Diffusion coefficient of a lattice gas whose particles have two internal states

Each site of an infinite chain is empty (0) or holds one particle, in state X or Y. Strings of adjacent sites change at these rates, which add where two rules make the same change:
X0 ⇌ 0X: 2 both ways
Y0 ⇌ 0Y: 1 both ways
XY ⇌ YX: 1 both ways
X0 ⇌ Y0: 1 forward, 3 back
0X ⇌ 0Y: 1 forward, 3 back
In equilibrium the sites are independent, and 0, X, Y have probabilities 1/5, 3/5, 1/5. Particles are conserved, so there is no gap: if nothing else is conserved, hydrodynamics predicts that a wave of small wave number k relaxes at the rate Dk². Bound the Green–Kubo coefficient D.

Bounds are rounded outwards (lower ones down, upper ones up). Percentages come from the printed bounds, and the one after “at least” is rounded down.

The density is 4/5, and the particle number's variance per site is χ = 4/25. By the Varadhan–Spohn formula, Dχ is the infimum of ΣPc(d + δG)². The sum is over the forward moves, of probability P, rate c and particle displacement d, and δG is the change in any weighted count G of local patterns. G = 0 gives Dχ ≤ (3/25)(2) + (1/25) = 7/25, so D ≤ 7/4.

Upper bounds. Let N count a pattern, with * for any site. Scaling one count optimally removes b²/A, where b = ΣPc·d·δG and A = ΣPc·δG². For G = N(XY) − N(YX), the flux Pc splits by (d, δG), apart from (0, 0), as (0, −2): 3/625, (0, −1): 84/625, (0, 1): 12/125, (1, −2): 9/625, (1, −1): 12/625, (1, 0): 4/25, (1, 1): 48/625, (1, 2): 6/625. The distinct gains from a pattern of up to 3 sites that contains no 0, alone or less its mirror image:
G | b | A | D ≤
N(XY) | 3/125 | 138/625 | 1.734
N(XXY) | 9/625 | 0.1371 | 1.741
N(XYY) | 3/625 | 978/15625 | 1.748
N(XY) − N(YX) | 6/125 | 276/625 | 1.718
N(XXY) − N(YXX) | 18/625 | 0.2511 | 1.730
N(XYY) − N(YYX) | 6/625 | 0.07910 | 1.743
Together, N(XY) − N(YX) and N(X*Y) − N(Y*X) have A = [[276,−84], [−84,216]]/625 and b = (6/125, 0). The weights −A⁻¹b = (−9/73, −7/146) remove b·A⁻¹b, and give D ≤ 1.714.

Lower bounds. Take other reversible rates a, of either sign, on the same moves, such that forward minus backward rates in a window equal h(window less its last site) − h(window less its first). Then ΣPa·δG = 0 for every G, and Cauchy–Schwarz gives Dχ ≥ (ΣPad)²/Σ(Pa²/c).
With each rule padded to 2 sites, take a = 26 for X0→0X (c = 2), 17 for Y0→0Y (c = 1), 1 for XY→YX (c = 1), −2 for X0→Y0 (c = 1), 2 for 0X→0Y (c = 1). Here c counts only the rules as padded. Then h = 24[X] + 23[Y], where brackets test a pattern. So Dχ ≥ (19/5)²/(266/5), and D ≥ 95/56.

Optimizing over all patterns, or all such rates, within a window:
sites | independent choices of a | D ≥ | D ≤ | seconds
2 | 3 | 1.696 | 1.718 | <0.01
3 | 5 | 1.696 | 1.7128 | 0.01
4 | 17 | 1.7045 | 1.7114 | 0.07
5 | 43 | 1.7050 | 1.7107 | 0.9
6 | 135 | 1.7071 | – | 1

So 1.7071 ≤ D ≤ 1.7107, a width of 0.21% of the upper bound. The uncorrelated estimate G = 0 is too high by at least 2.2%. With the same rates at other densities (a on 5 sites, G on 4):
density | bound from G = 0 | D ≥ | D ≤
4/13 | 1.750 | 1.734 | 1.736
4/7 | 1.750 | 1.719 | 1.724
12/13 | 1.750 | 1.697 | 1.705
36/37 | 1.750 | 1.694 | 1.702